Weighted cluster bounds for the infinite-U Hubbard model on the comb at n = 1/2

Spin-½ electrons move on an infinite one-dimensional lattice with sites A and B in each cell, and the operators c are projected so that no site is doubly occupied. Each cell's bonds, with the far end's cell offset in brackets, are of two types:
  α (backbone): A–A(1), with t = 1
  β (teeth): A–B, with t = 0.5
Coordination numbers are 3 for A, and 1 for B.

  H = −Σ_bonds t T_ij,

with T_ij = Σ_σ (c†_iσ c_jσ + h.c.) and n_i = n_i↑ + n_i↓. There are n = 1/2 electrons per site, or 1 per cell, and e is the ground-state energy per site. How well do clusters of 2 to 10 sites bound e from below?

Bounds are rounded outwards (lower ones down, upper ones up), and a tiny safety margin can shift even round values. Unless stated otherwise, gaps and percentages come from the printed numbers.

Single bonds. First write H as a sum of two-site operators h.
  α, 1 per cell (1 = A, 2 = A): h = −T_12. With N = 0 to 2 electrons the lowest levels are 0, −1 and 0.
  β, 1 per cell (1 = A, 2 = B): h = −0.5 T_12. The levels are 0, −0.5 and 0.
The minima add, so e ≥ [−1 − 0.5]/2 = −0.7500.

Upper bounds come from trial states. Uncorrelated sites, filled at random, have energy 0. A Fermi sea with one fixed spin direction on each site (a net spin of 0.25 per site) gives e ≤ −0.41940. Matrix-product states of bond dimension 16, 40 and 100 give e ≤ −0.42763, −0.42850 and −0.42863. A gap is the distance from a lower bound to −0.42863, relative to the energy 0.42863 gained over the uncorrelated sites.

Anderson's clusters. Averaging a ground state over the lattice's symmetries keeps its energy and gives equivalent terms equal means. So if a cluster operator h has the same total coefficient, for each type of term, as one cell of H − μ Σ n_i, then 2e − μ = ⟨h⟩, which is at least the lowest level λ of h over all sectors of particle number and Sᶻ. Each bound has its own best μ, and a cluster's means refer to a mixture of the lowest states of h with the right density. The table gives the lower bound on e when each total is shared equally, and when the shares are optimized. Sites are named by position, so B1 is site B of cell 1.
row | sites | shape | bonds | largest sector | equal weights | optimized | gap | seconds
(a) | A0 B0 A1 | path | 1α 1β | 6 | −0.55902 | −0.55902 | 30% | <0.1
(b) | A0 A1 B1 A2 | star | 2α 1β | 12 | −0.50001 | −0.50001 | 17% | <0.1
(c) | A0 A1 B1 A2 A3 | tree | 3α 1β | 30 | −0.50285 | −0.47958 | 12% | <0.1
(d) | A0 B0 A1 B1 A2 | tree | 2α 2β | 30 | −0.48730 | −0.47898 | 12% | 0.1
(e) | A0 A1 A2 B2 A3 A4 | tree | 4α 1β | 90 | −0.54082 | −0.47607 | 11% | 0.2
(f) | A0 A1 B1 A2 B2 A3 | tree | 3α 2β | 90 | −0.46686 | −0.45624 | 6.4% | 0.1
(g) | A0 A1 A2 B2 A3 A4 A5 | tree | 5α 1β | 210 | −0.52283 | −0.47339 | 10% | 0.5
(h) | A0 B0 A1 B1 A2 B2 A3 | tree | 3α 3β | 210 | −0.46881 | −0.45198 | 5.4% | 0.5
(i) | A0 A1 A2 A3 B3 A4 A5 A6 | tree | 6α 1β | 560 | −0.52025 | −0.47335 | 10% | 0.6
(j) | A0 A1 B1 A2 B2 A3 B3 A4 | tree | 4α 3β | 560 | −0.45823 | −0.44429 | 3.7% | 0.7
(k) | A0 A1 A2 A3 B3 A4 A5 A6 A7 | tree | 7α 1β | 1680 | −0.52860 | −0.47278 | 10% | 3
(l) | A0 B0 A1 B1 A2 B2 A3 B3 A4 | tree | 4α 4β | 1680 | −0.45862 | −0.44266 | 3.3% | 3
(m) | A0 A1 A2 A3 A4 B4 A5 A6 A7 A8 | tree | 8α 1β | 4200 | −0.54259 | −0.47277 | 10% | 7
(n) | A0 A1 B1 A2 B2 A3 B3 A4 B4 A5 | tree | 5α 4β | 4200 | −0.45181 | −0.43826 | 2.2% | 8
With equal weights (c), (e), (g), (h), (i), (k), (l) and (m) each lose to some smaller cluster. Optimized, (j) with 8 sites beats every equal-weight row.

Number the sites as listed, from 1. Row (c) has bonds α 12 24 45, β 23. Its optimized weights, at μ = 0, round to
  h = −0.39 T_12 − 0.47 T_24 − 0.14 T_45 − 0.5 T_23.
With 0, 1, 2, … electrons the lowest levels are about 0.00, −0.79, −0.959, −0.959, −0.79, 0.00. The proved minimum gives e ≥ −0.95918/2 = −0.47959. A separate certificate, not shown, has less rounded coefficients, and its own minimum over all particle numbers gives −0.47958.

Row (e) has bonds α 12 23 35 56, β 34. Its optimized weights, at μ = 0, round to
  h = −0.15(T_12 + T_56)/2 − 0.85(T_23 + T_35)/2 − 0.5 T_34.
The levels are about 0.00, −0.78, −0.933, −0.952, −0.933, −0.78, 0.00. The proved minimum gives e ≥ −0.95214/2 = −0.47607.

Row (f) has bonds α 12 24 46, β 23 45. Its optimized weights, at μ = 0.03, round to
  h = −0.51(T_12 + T_46)/2 − 0.49 T_24 − 0.5(T_23 + T_45)/2 − 0.03(n_1 + n_6)/2 − 0.03(n_3 + n_5)/2.
The levels are about 0.00, −0.68, −0.908, −0.942, −0.937, −0.73, −0.06. The proved minimum gives e ≥ [−0.94249 + 0.03]/2 ≥ −0.45625. A separate certificate with less rounded coefficients gives −0.45624.

Row (l) has bonds α 13 35 57 79, β 12 34 56 78. In its certificate, at μ = 0.02, h is the sum over rows of the coefficient times the average of the operators.
operators | equal share | mean at equal shares (uncertified) | optimized coefficient, rounded
T_ij on α bonds, total −1:
  T_13 | 1/4 | 0.62 | −0.16
  T_35 | 1/4 | 0.54 | −0.36
  T_57 | 1/4 | 0.51 | −0.35
  T_79 | 1/4 | 0.77 | −0.13
T_ij on β bonds, total −0.5:
  T_12 | 1/4 | 0.75 | −0.02
  T_34 | 1/4 | 0.61 | −0.14
  T_56 | 1/4 | 0.62 | −0.21
  T_78 | 1/4 | 0.49 | −0.13
n_i on A, total −0.02:
  n_1 | 1/5 | 0.50 | 0
  n_3 | 1/5 | 0.50 | 0
  n_5 | 1/5 | 0.50 | −0.02
  n_7 | 1/5 | 0.50 | 0
  n_9 | 1/5 | 0.50 | 0
n_i on B, total −0.02:
  n_2 | 1/4 | 0.49 | 0
  n_4 | 1/4 | 0.50 | 0
  n_6 | 1/4 | 0.49 | −0.02
  n_8 | 1/4 | 0.52 | 0
The levels are about 0.00, −0.59, −0.80, −0.889, −0.906, −0.905, −0.893, −0.82, −0.61, −0.04. The proved minimum gives e ≥ [−0.90556 + 0.02]/2 = −0.44278. A separate certificate with less rounded coefficients gives −0.44266. Equal weights let ⟨T_12⟩ exceed ⟨T_78⟩ by 0.26, and the optimum brings both to about 0.59.

Reweighting (l) gains 0.01596, or 53% of its gap at equal weights. By the unrounded bounds of separate runs, reweighting only T_ij gives 98% of that gain and only n_i gives under 1%.

The gap 0.01403 of (l) splits among the terms of H by the difference of their uncertified means:
term | coefficient per site | mean in the bound | in the best trial state | part of the gap
T_ij on α bonds | −0.5 | 0.5894 | 0.5434 | 0.0230
T_ij on β bonds | −0.25 | 0.5919 | 0.6278 | −0.0090

Result: −0.43826 ≤ e ≤ −0.42863, a gap of 2.2%. The lower bound comes from row (n), by a separate certificate that is not shown. The best mean-field energy found, −0.41940, is too high by 0.00923 to 0.01886.